Testing twelve moments of four fermion modes

The c are fermion operators, and n = c†c. Does any state have these means?
  (a) ⟨n₁⟩ = 0.66, ⟨n₄⟩ = 0.16, ⟨n₁n₂⟩ = 0.04, ⟨n₁n₄⟩ = 0.16, ⟨n₂n₃⟩ = 0.34, ⟨n₂n₄⟩ = 0, ⟨n₃n₄⟩ = 0, ⟨c†₁c₄⟩ = 0.1, ⟨n₁c†₃c₄⟩ = −0.04, ⟨n₂c†₁c₃⟩ = −0.16, ⟨n₂c†₁c₄⟩ = 0, ⟨n₄c†₁c₃⟩ = −0.3
  (b) ⟨n₁⟩ = 0.74, ⟨n₄⟩ = 0.22, ⟨n₁n₂⟩ = 0.74, ⟨n₁n₄⟩ = 0.16, ⟨n₂n₃⟩ = 0.2, ⟨n₂n₄⟩ = 0.16, ⟨n₃n₄⟩ = 0, ⟨c†₁c₄⟩ = −0.12, ⟨n₁c†₃c₄⟩ = 0.32, ⟨n₂c†₁c₃⟩ = 0.2, ⟨n₂c†₁c₄⟩ = 0.38, ⟨n₄c†₁c₃⟩ = 0.1
  (c) ⟨n₁⟩ = 0.2, ⟨n₄⟩ = 0.9, ⟨n₁n₂⟩ = 0, ⟨n₁n₄⟩ = 0.05, ⟨n₂n₃⟩ = 0.05, ⟨n₂n₄⟩ = 0.05, ⟨n₃n₄⟩ = 0.8, ⟨c†₁c₄⟩ = −0.2, ⟨n₁c†₃c₄⟩ = 0.05, ⟨n₂c†₁c₃⟩ = 0, ⟨n₂c†₁c₄⟩ = 0.2, ⟨n₄c†₁c₃⟩ = 0.2
  (d) ⟨n₁⟩ = 0.55, ⟨n₄⟩ = 0.45, ⟨n₁n₂⟩ = 0.25, ⟨n₁n₄⟩ = 0.45, ⟨n₂n₃⟩ = 0.05, ⟨n₂n₄⟩ = 0.2, ⟨n₃n₄⟩ = 0, ⟨c†₁c₄⟩ = −0.2, ⟨n₁c†₃c₄⟩ = 0.35, ⟨n₂c†₁c₃⟩ = 0.15, ⟨n₂c†₁c₄⟩ = −0.3, ⟨n₄c†₁c₃⟩ = 0.2

(a) For A = x₁·n₁c₂ + x₂·c†₄c₂c₁ + x₃·c†₄c₃c₂ with real x, every state has ⟨A†A + AA†⟩ = xᵀMx ≥ 0 (the T2 condition). Here Mᵢⱼ is the real part of ⟨Oᵢ†Oⱼ + OⱼOᵢ†⟩, for the operators O in A. The given means are real, so the adjoint of each operator has the same mean:
  M₁₁ = ⟨n₁⟩; M₁₂ = −⟨c†₁c₄⟩ + ⟨n₂c†₁c₄⟩; M₁₃ = ⟨n₁c†₃c₄⟩
  M₂₂ = ⟨n₄⟩ + ⟨n₁n₂⟩ − ⟨n₁n₄⟩ − ⟨n₂n₄⟩; M₂₃ = −⟨n₂c†₁c₃⟩ + ⟨n₄c†₁c₃⟩
  M₃₃ = ⟨n₄⟩ + ⟨n₂n₃⟩ − ⟨n₂n₄⟩ − ⟨n₃n₄⟩
With the given numbers, M = [[0.66, −0.1, −0.04], [−0.1, 0.04, −0.14], [−0.04, −0.14, 0.5]]. No principal 2 × 2 minor is negative. Completing squares,
  50xᵀMx = (1/2)(−5x₁ + 2x₂ − 7x₃)² + (1/2)(−39x₁ + x₃)² − 740x₁².

The squared forms are independent, so a negative coefficient makes xᵀMx negative for some x, and no state has these means. For example, A = n₁c₂ + 4c†₄c₂c₁ + c†₄c₃c₂ demands ⟨n₁⟩ + 17⟨n₄⟩ − 8⟨c†₁c₄⟩ + 16⟨n₁n₂⟩ − 16⟨n₁n₄⟩ + ⟨n₂n₃⟩ − 17⟨n₂n₄⟩ − ⟨n₃n₄⟩ + 2⟨n₁c†₃c₄⟩ − 8⟨n₂c†₁c₃⟩ + 8⟨n₂c†₁c₄⟩ + 8⟨n₄c†₁c₃⟩ ≥ 0, but 0.66 + 17·0.16 − 8·0.1 + 16·0.04 − 16·0.16 + 0.34 + 2·(−0.04) − 8·(−0.16) + 8·(−0.3) = −0.2.

(b) With the given numbers, M = [[0.74, 0.5, 0.32], [0.5, 0.64, −0.1], [0.32, −0.1, 0.26]]. Completing squares,
  50xᵀMx = (1/13)(16x₁ − 5x₂ + 13x₃)² + (9/13)(5x₁ + 9x₂)² − 26x₂².

No state has these means: A = n₁c₂ − c†₄c₂c₁ − c†₄c₃c₂ demands ⟨n₁⟩ + 2⟨n₄⟩ + 2⟨c†₁c₄⟩ + ⟨n₁n₂⟩ − ⟨n₁n₄⟩ + ⟨n₂n₃⟩ − 2⟨n₂n₄⟩ − ⟨n₃n₄⟩ − 2⟨n₁c†₃c₄⟩ − 2⟨n₂c†₁c₃⟩ − 2⟨n₂c†₁c₄⟩ + 2⟨n₄c†₁c₃⟩ ≥ 0, but 0.74 + 2·0.22 + 2·(−0.12) + 0.74 − 0.16 + 0.2 − 2·0.16 − 2·0.32 − 2·0.2 − 2·0.38 + 2·0.1 = −0.2.

(c) With the given numbers, M = [[0.2, 0.4, 0.05], [0.4, 0.8, 0.2], [0.05, 0.2, 0.1]]. Completing squares,
  20xᵀMx = (1/2)(x₁ + 4x₂ + 2x₃)² + (1/2)(3x₁ + 4x₂)² − x₁².

No state has these means: A = 2n₁c₂ − c†₄c₂c₁ + c†₄c₃c₂ demands 4⟨n₁⟩ + 2⟨n₄⟩ + 4⟨c†₁c₄⟩ + ⟨n₁n₂⟩ − ⟨n₁n₄⟩ + ⟨n₂n₃⟩ − 2⟨n₂n₄⟩ − ⟨n₃n₄⟩ + 4⟨n₁c†₃c₄⟩ + 2⟨n₂c†₁c₃⟩ − 4⟨n₂c†₁c₄⟩ − 2⟨n₄c†₁c₃⟩ ≥ 0, but 4·0.2 + 2·0.9 + 4·(−0.2) − 0.05 + 0.05 − 2·0.05 − 0.8 + 4·0.05 − 4·0.2 − 2·0.2 = −0.1.

(d) With the given numbers, M = [[0.55, −0.1, 0.35], [−0.1, 0.05, 0.05], [0.35, 0.05, 0.3]]. Completing squares,
  20xᵀMx = (−2x₁ + x₂ + x₃)² + (1/5)(9x₁ + 5x₃)² − (46/5)x₁².

No state has these means: A = n₁c₂ + c†₄c₂c₁ − c†₄c₃c₂ demands ⟨n₁⟩ + 2⟨n₄⟩ − 2⟨c†₁c₄⟩ + ⟨n₁n₂⟩ − ⟨n₁n₄⟩ + ⟨n₂n₃⟩ − 2⟨n₂n₄⟩ − ⟨n₃n₄⟩ − 2⟨n₁c†₃c₄⟩ + 2⟨n₂c†₁c₃⟩ + 2⟨n₂c†₁c₄⟩ − 2⟨n₄c†₁c₃⟩ ≥ 0, but 0.55 + 2·0.45 − 2·(−0.2) + 0.25 − 0.45 + 0.05 − 2·0.2 − 2·0.35 + 2·0.15 + 2·(−0.3) − 2·0.2 = −0.1.